Two qubits with ZZ coupling, and one mode with anisotropic coupling

With Pauli matrices X, Y, Z and an untruncated oscillator a, in units of a's quantum,
H = 1.5(Z₁ + Z₂) + 0.25Z₁Z₂ + a†a + [(X₂ − 0.5iY₂)a† + h.c.].
Bound the ground energy E from below, by sums of squares and by constraints on the ground state's moments.

Bounds are rounded outwards (lower ones down, upper ones up). Gaps and percentages come from the printed numbers, unless stated otherwise.

H is real and commutes with Z₁ and Z₂(−1)^(a†a). A Ritz state with up to 10 quanta gives E ≤ −2.93054, which is S ≈ 0.181 below the uncoupled level at −2.750. Dropping the square A†A with A = X₂ − 0.5iY₂ + a leaves −1.25 + 1.5Z₁ + 0.5Z₂ + 0.25Z₁Z₂, so E ≥ −3.0000, a gap of 0.38 S.

Any other squares A†A may be dropped too, if what remains acts on the qubits alone. Letting A combine a, a† and qubit operators of the same symmetry gives −2.9426, closing 83% of that gap. Further terms in A, the best pair first, with the runners-up in brackets:
Z₂a and Z₂a†: −2.9360, 92% closed (in their place, the pair with Z₁Z₂a would reach about −2.9360 and that with Z₁a −2.9426).

Pruned and rounded, such a certificate is H = R + Σ Qᵢⱼvᵢ†vⱼ, with Q positive semidefinite and given by its lower triangle:
v = (X₂, iY₂, a, a†, Z₂a, Z₂a†),
Q = [0.711; −0.633, 0.711; 0.473, −0.277, 0.491; 0.027, −0.027, 0, 0.009; −0.277, 0.473, 0.008, 0, 0.491; −0.027, 0.027, 0, −0.008, 0, 0.009].
Expanding reproduces H's terms with oscillators, here up to adjoints:
X₂a: 0.473 + 0.027 + 0.473 + 0.027 = 1
iY₂a: 0.277 − 0.027 + 0.277 − 0.027 = 0.5
a†a: 0.491 + 0.009 + 0.491 + 0.009 = 1
Z₂a†a: 2·0.008 − 2·0.008 = 0
What remains is R = −1.44 + 1.5Z₁ + 0.25Z₂ + 0.25Z₁Z₂, whose lowest eigenvalue gives E ≥ −2.94. This short version closes 86% of the first gap.

Allowing every A that is linear in the oscillator is the same as minimizing ⟨H⟩ over moments of degree 2 with all ⟨A†A⟩ ≥ 0, and gives −2.9360. An eigenstate also has ⟨[H, O]⟩ = 0, which that optimum violates. Of the most violated cases, these four gain most, with shares from unrounded bounds:
[H, X₂a] = −1 − 0.5Z₂ − X₂a + 3iY₂a + 0.5iZ₁Y₂a + Z₂a² − Z₂a†a has the mean 0.011. Imposed alone, it closes 2.1% of what is left.
[H, Z₁X₂a] = −Z₁ − 0.5Z₁Z₂ + 0.5iY₂a − Z₁X₂a + 3iZ₁Y₂a + Z₁Z₂a² − Z₁Z₂a†a has the mean −0.011. Imposed alone, it closes 2.1% of what is left.
[H, iZ₁Y₂a] = −0.5Z₁ − Z₁Z₂ + 0.5X₂a + 3Z₁X₂a − iZ₁Y₂a − 2(Z₁Z₂a² + Z₁Z₂a†a) has the mean −0.011. Imposed alone, it closes under 1% of what is left.
[H, iY₂a] = −0.5 − Z₂ + 3X₂a − iY₂a + 0.5Z₁X₂a − 2(Z₂a² + Z₂a†a) has the mean 0.011. Imposed alone, it closes under 1% of what is left.
A ground state has ⟨O†[H, O]⟩ ≥ 0 as well, since O cannot lower its energy. One case limits the fourth moment:
O = a²: ⟨2X₂a†²a − iY₂a†²a + 2a†²a²⟩ ≤ 0.

In the table O runs over the products whose commutator fits the degree, and ⟨Oᵢ†[H, Oⱼ]⟩ is a positive matrix. A row keeps the bound from a subset of its constraints if that came out higher.
constraints | moments | lower bound | gap/S | time
degree 2: squares | 15 | −2.9360 | 0.030 | 10 ms
and [H, O] | 15 | −2.9326 | 0.011 | 10 ms
and O†[H, O] | 15 | −2.9325 | 0.011 | 30 ms
degree 4: squares alone | 35 | −2.9360 | 0.030 | 30 ms
and O†[H, O] for O = a² | 35 | −2.93077 | 0.0013 | 20 ms
and [H, O] | 35 | −2.93066 | 6.6e-4 | 20 ms
and O†[H, O] | 35 | −2.93066* | 6.6e-4 | 60 ms
*Proved, but the solver was too inaccurate to tell whether these constraints give more.
Squares of degree 4 alone gain nothing, as their quartic terms cannot cancel. The solver's residuals are bounded with the ground state's ‖aᵏψ‖ ≤ 1.5ᵏ, which follows from taking those powers for O. Maximizing ⟨H⟩ under the last row's constraints gives E ≤ −2.9269 with no trial state.

With ⟨H⟩ held below the Ritz bound, the sixth row encloses these moments of the equal mixture of ground states:
moment | first row's optimum (uncertified) | proved
⟨Z₁⟩ | −1.000 | [−1.0000, −0.9999]
⟨Z₂⟩ | −0.788 | [−0.785, −0.783]
⟨Z₁Z₂⟩ | 0.788 | [0.783, 0.785]
⟨X₂a⟩ | −0.514 | [−0.499, −0.495]
⟨iY₂a⟩ | 0.185 | [0.1662, 0.1673]
⟨a²⟩ | 0.607 | [0.579, 0.582]
⟨a†a⟩ | 0.392 | [0.375, 0.379]